Density-matrix bounds for HMgO as O–Mg–H bends, (5e, 5o)

The model geometry is linear, with these bond lengths in Å: Mg–O 1.88; Mg–H 1.69. From there the angle O–Mg–H is set to θ = 90°, 105°, 120°, 135°, 150°, 165° and 180°. At each point H is the Coulomb Hamiltonian of 5 electrons in the 5 natural orbitals of a ²A′ CASSCF/cc-pVDZ solution, with 8 inner orbitals (7 a′, 1 a″) kept full. This finite model is defined by its integrals in double precision, and its lower bounds say nothing about the continuum.

Orbitals at 165° (Cs labels; main atomic weights; outer means beyond the valence shells):
1 (a″): O 2pπ
2 (a′): on O; O 2p 82%, O 2s 9%
3 (a′): O 2p
4 (a′): partly outer
5 (a″): outer O p

E(θ) is H's lowest doublet eigenvalue, in millihartree (mEh) from −275.013 hartree. The correlation energy will mean its depth below Φ, the high-spin determinant of these orbitals with most weight in that state. How do the lower bounds hold up along this path, and what do they prove about its shape?

Energy bounds are rounded outwards (lower ones down, upper ones up). The gaps and percentages that follow come from the printed numbers.

⟨H⟩ is linear in the one- and two-electron density matrices (the moments), so its minimum under conditions that every state obeys is a lower bound, here certified in interval arithmetic. The minimizing moments are called the optimum. With annihilators a, occupations n = a†a and their total N, ⟨B†B⟩ ≥ 0 for any linear combination B of monomials aa (D), a†a† (Q) or a†a (G). For aaa (T1) or a†aa (T2), the three-electron terms cancel in ⟨B†B + BB†⟩ ≥ 0. With S_z = S = 1/2, the sum rules are ⟨X(N↑ − 3)⟩ = ⟨X(N↓ − 2)⟩ = ⟨XS₊⟩ = 0 for X = 1 or a†a.

Full CI gives the trial state Ψ (²A′), which is numerically exact, so the gaps below are the lower bounds' own slack.
θ | natural occupations | weight of Φ | correlation energy | E ≤
90° | 1.98 1.97 1.00 0.03 0.02 | 0.97 | 54.8 | −4.062
105° | 1.98 1.97 1.00 0.03 0.02 | 0.97 | 53.5 | −20.238
120° | 1.98 1.97 1.00 0.03 0.02 | 0.97 | 52.6 | −32.325
135° | 1.98 1.97 1.00 0.03 0.02 | 0.98 | 52.0 | −41.230
150° | 1.98 1.98 1.00 0.02 0.02 | 0.98 | 51.6 | −47.425
165° | 1.98 1.98 1.00 0.02 0.02 | 0.98 | 51.5 | −51.108
180° | 1.98 1.98 1.00 0.02 0.02 | 0.98 | 51.4 | −52.336

Lower bounds, with each gap as a share of the correlation energy:
θ | DQ | DQG | DQG+T1 | DQG+T1+T2
90° | −132.5 (234%) | −5.055 (1.8%) | −4.699 (1.2%) | −4.205 (0.26%)
105° | −145.2 (234%) | −21.169 (1.7%) | −20.826 (1.1%) | −20.372 (0.25%)
120° | −155.0 (233%) | −33.211 (1.7%) | −32.881 (1.1%) | −32.454 (0.25%)
135° | −162.4 (233%) | −42.085 (1.6%) | −41.765 (1.0%) | −41.355 (0.24%)
150° | −167.7 (233%) | −48.261 (1.6%) | −47.947 (1.0%) | −47.548 (0.24%)
165° | −171.0 (233%) | −51.933 (1.6%) | −51.624 (1.0%) | −51.230 (0.24%)
180° | −172.1 (233%) | −53.158 (1.6%) | −52.850 (1.0%) | −52.458 (0.24%)
mean seconds | 0.05 | 0.1 | 0.2 | 0.8

Next is the DQG optimum, uncertified. An eigenvalue is the least value of a condition's mean square over B with coefficients of norm 1 (– if above −10⁻⁵).
θ | DQG gap | largest difference from Ψ's occupations | T1 eigenvalue | T2 eigenvalue | gap closed by T1
90° | 0.993 | 0.0026 | −0.0020 | −0.0034 | 36%
105° | 0.931 | 0.0027 | −0.0018 | −0.0032 | 37%
120° | 0.886 | 0.0026 | −0.0016 | −0.0029 | 37%
135° | 0.855 | 0.0025 | −0.0015 | −0.0028 | 37%
150° | 0.836 | 0.0024 | −0.0014 | −0.0027 | 38%
165° | 0.825 | 0.0022 | −0.0014 | −0.0026 | 37%
180° | 0.822 | 0.0022 | −0.0015 | −0.0027 | 37%

At 90°, where the DQG gap is largest in mEh, Ψ has the leading weights |22100⟩ 0.972, |11111⟩ 0.011, |20120⟩ 0.0083 (digits are occupations of that point's natural orbitals, in order). The DQG optimum violates T2, for example on orbitals 1 [O 2pπ], 2 [on O], 3 [O 2p], 4 [partly outer] and 5 [partly outer O p]. Take B₁ = a†₃↓a₂↑a₁↑ and B₂ = a†₃↓a₅↑a₄↑ (braces are anticommutators).
rounded mean of | Ψ | DQG
{B₁†, B₁} = n₁↑n₂↑(1−n₃↓) + (1−n₁↑)(1−n₂↑)n₃↓ = n₃↓ + n₁↑n₂↑ − n₁↑n₃↓ − n₂↑n₃↓ | 0.9745 | 0.9756
{B₂†, B₂} = (1−n₃↓)n₄↑n₅↑ + n₃↓(1−n₄↑)(1−n₅↑) | 0.0020 | −0.0003
{B₁†, B₂} = [(1−n₃↓) + n₃↓]a†₁↑a†₂↑a₅↑a₄↑ = a†₁↑a†₂↑a₅↑a₄↑ | −0.0406 | −0.0398
The last column's −0.0003 for B₂ is already impossible, and the cross term makes it worse. For B = B₁ + 15B₂, ⟨B†B + BB†⟩ = 0.9756 − 225×0.0003 − 30×0.0398 = −0.2859, against 0.2065 in Ψ. Alone, this 2×2 block gives E ≥ −5.048, closing 0.7% of the gap.

That optimum also violates T1, for example on orbitals 1 [O 2pπ], 2 [on O], 4 [partly outer] and 5 [partly outer O p]. Take B₁ = a₅↓a₂↓a₂↑ and B₂ = a₄↑a₂↓a₁↓.
rounded mean of | Ψ | DQG
{B₁†, B₁} = n₂↑n₂↓n₅↓ + (1−n₂↑)(1−n₂↓)(1−n₅↓) = 1 − n₂↑ − n₂↓ − n₅↓ + n₂↑n₂↓ + n₂↑n₅↓ + n₂↓n₅↓ | 0.0144 | 0.0150
{B₂†, B₂} = n₁↓n₂↓n₄↑ + (1−n₁↓)(1−n₂↓)(1−n₄↑) | 0.0037 | 0.0020
{B₁†, B₂} = [n₂↓ + (1−n₂↓)]a†₂↑a†₅↓a₄↑a₁↓ = a†₂↑a†₅↓a₄↑a₁↓ | 0.0068 | 0.0070
In the last column the cross term's size exceeds the Cauchy–Schwarz limit √(0.0150×0.0020) = 0.0055. For B = B₁ − 2B₂, ⟨B†B + BB†⟩ = 0.0150 + 4×0.0020 − 4×0.0070 = −0.0050, against 0.0020 in Ψ. Alone, this 2×2 block gives E ≥ −5.050, closing 0.5% of the gap.

At 165°, Ψ has the leading weights |22100⟩ 0.976, |11111⟩ 0.0096, |20120⟩ 0.0067. The DQG optimum violates T1, for example on orbitals 1 [O 2pπ], 2 [on O], 4 [partly outer] and 5 [outer O p]. Take B₁ = a₅↓a₂↓a₂↑ and B₂ = a₄↑a₂↓a₁↓.
rounded mean of | Ψ | DQG
{B₁†, B₁} = n₂↑n₂↓n₅↓ + (1−n₂↑)(1−n₂↓)(1−n₅↓) = 1 − n₂↑ − n₂↓ − n₅↓ + n₂↑n₂↓ + n₂↑n₅↓ + n₂↓n₅↓ | 0.0124 | 0.0124
{B₂†, B₂} = n₁↓n₂↓n₄↑ + (1−n₁↓)(1−n₂↓)(1−n₄↑) | 0.0031 | 0.0018
{B₁†, B₂} = [n₂↓ + (1−n₂↓)]a†₂↑a†₅↓a₄↑a₁↓ = a†₂↑a†₅↓a₄↑a₁↓ | 0.0059 | 0.0060
In the last column the cross term's size exceeds the Cauchy–Schwarz limit √(0.0124×0.0018) = 0.0047. For B = B₁ − 2B₂, ⟨B†B + BB†⟩ = 0.0124 + 4×0.0018 − 4×0.0060 = −0.0044, against 0.0012 in Ψ. Alone, this 2×2 block gives E ≥ −51.930, closing 0.4% of the gap.

That optimum also violates T2, for example on orbitals 1 [O 2pπ], 2 [on O], 3 [O 2p], 4 [partly outer] and 5 [outer O p]. Take B₁ = a†₃↓a₂↑a₁↑ and B₂ = a†₃↓a₅↑a₄↑.
rounded mean of | Ψ | DQG
{B₁†, B₁} = n₁↑n₂↑(1−n₃↓) + (1−n₁↑)(1−n₂↑)n₃↓ = n₃↓ + n₁↑n₂↑ − n₁↑n₃↓ − n₂↑n₃↓ | 0.9780 | 0.9789
{B₂†, B₂} = (1−n₃↓)n₄↑n₅↑ + n₃↓(1−n₄↑)(1−n₅↑) | 0.0016 | 0.0001
{B₁†, B₂} = [(1−n₃↓) + n₃↓]a†₁↑a†₂↑a₅↑a₄↑ = a†₁↑a†₂↑a₅↑a₄↑ | −0.0377 | −0.0376
In the last column the cross term's size exceeds the Cauchy–Schwarz limit √(0.9789×0.0001) = 0.0099. For B = B₁ + 17B₂, ⟨B†B + BB†⟩ = 0.9789 + 289×0.0001 − 34×0.0376 = −0.2706, against 0.1586 in Ψ. Alone, this 2×2 block gives E ≥ −51.931, closing 0.2% of the gap.

At 180°, Ψ has the leading weights |22100⟩ 0.976, |11111⟩ 0.0096, |20120⟩ 0.0067. The DQG optimum violates T1, for example on orbitals 1 [O 2pπ], 2 [on O], 4 [partly outer] and 5 [outer O p]. Take B₁ = a₅↓a₂↓a₂↑ and B₂ = a₄↑a₂↓a₁↓.
rounded mean of | Ψ | DQG
{B₁†, B₁} = n₂↑n₂↓n₅↓ + (1−n₂↑)(1−n₂↓)(1−n₅↓) = 1 − n₂↑ − n₂↓ − n₅↓ + n₂↑n₂↓ + n₂↑n₅↓ + n₂↓n₅↓ | 0.0124 | 0.0123
{B₂†, B₂} = n₁↓n₂↓n₄↑ + (1−n₁↓)(1−n₂↓)(1−n₄↑) | 0.0031 | 0.0018
{B₁†, B₂} = [n₂↓ + (1−n₂↓)]a†₂↑a†₅↓a₄↑a₁↓ = a†₂↑a†₅↓a₄↑a₁↓ | −0.0059 | −0.0060
In the last column the cross term's size exceeds the Cauchy–Schwarz limit √(0.0123×0.0018) = 0.0047. For B = B₁ + 2B₂, ⟨B†B + BB†⟩ = 0.0123 + 4×0.0018 − 4×0.0060 = −0.0045, against 0.0012 in Ψ. Alone, this 2×2 block, the better of two tried, gives E ≥ −53.154, closing 0.5% of the gap.

One point's lower bound and another's upper bound enclose E(90°) − E(180°), which the trial energies put at 48.274.
conditions | at least | at most | width over that
DQG | −5.055 − (−52.336) = 47.281 | −4.062 − (−53.158) = 49.096 | 3.8%
DQG+T1 | −4.699 − (−52.336) = 47.637 | −4.062 − (−52.850) = 48.788 | 2.4%
DQG+T1+T2 | −4.205 − (−52.336) = 48.131 | −4.062 − (−52.458) = 48.396 | 0.55%
DQG proves that 180° is the lowest of these points in this orbital space, whereas DQ cannot rule out 90°, 105°, 120°, 135°, 150° or 165°.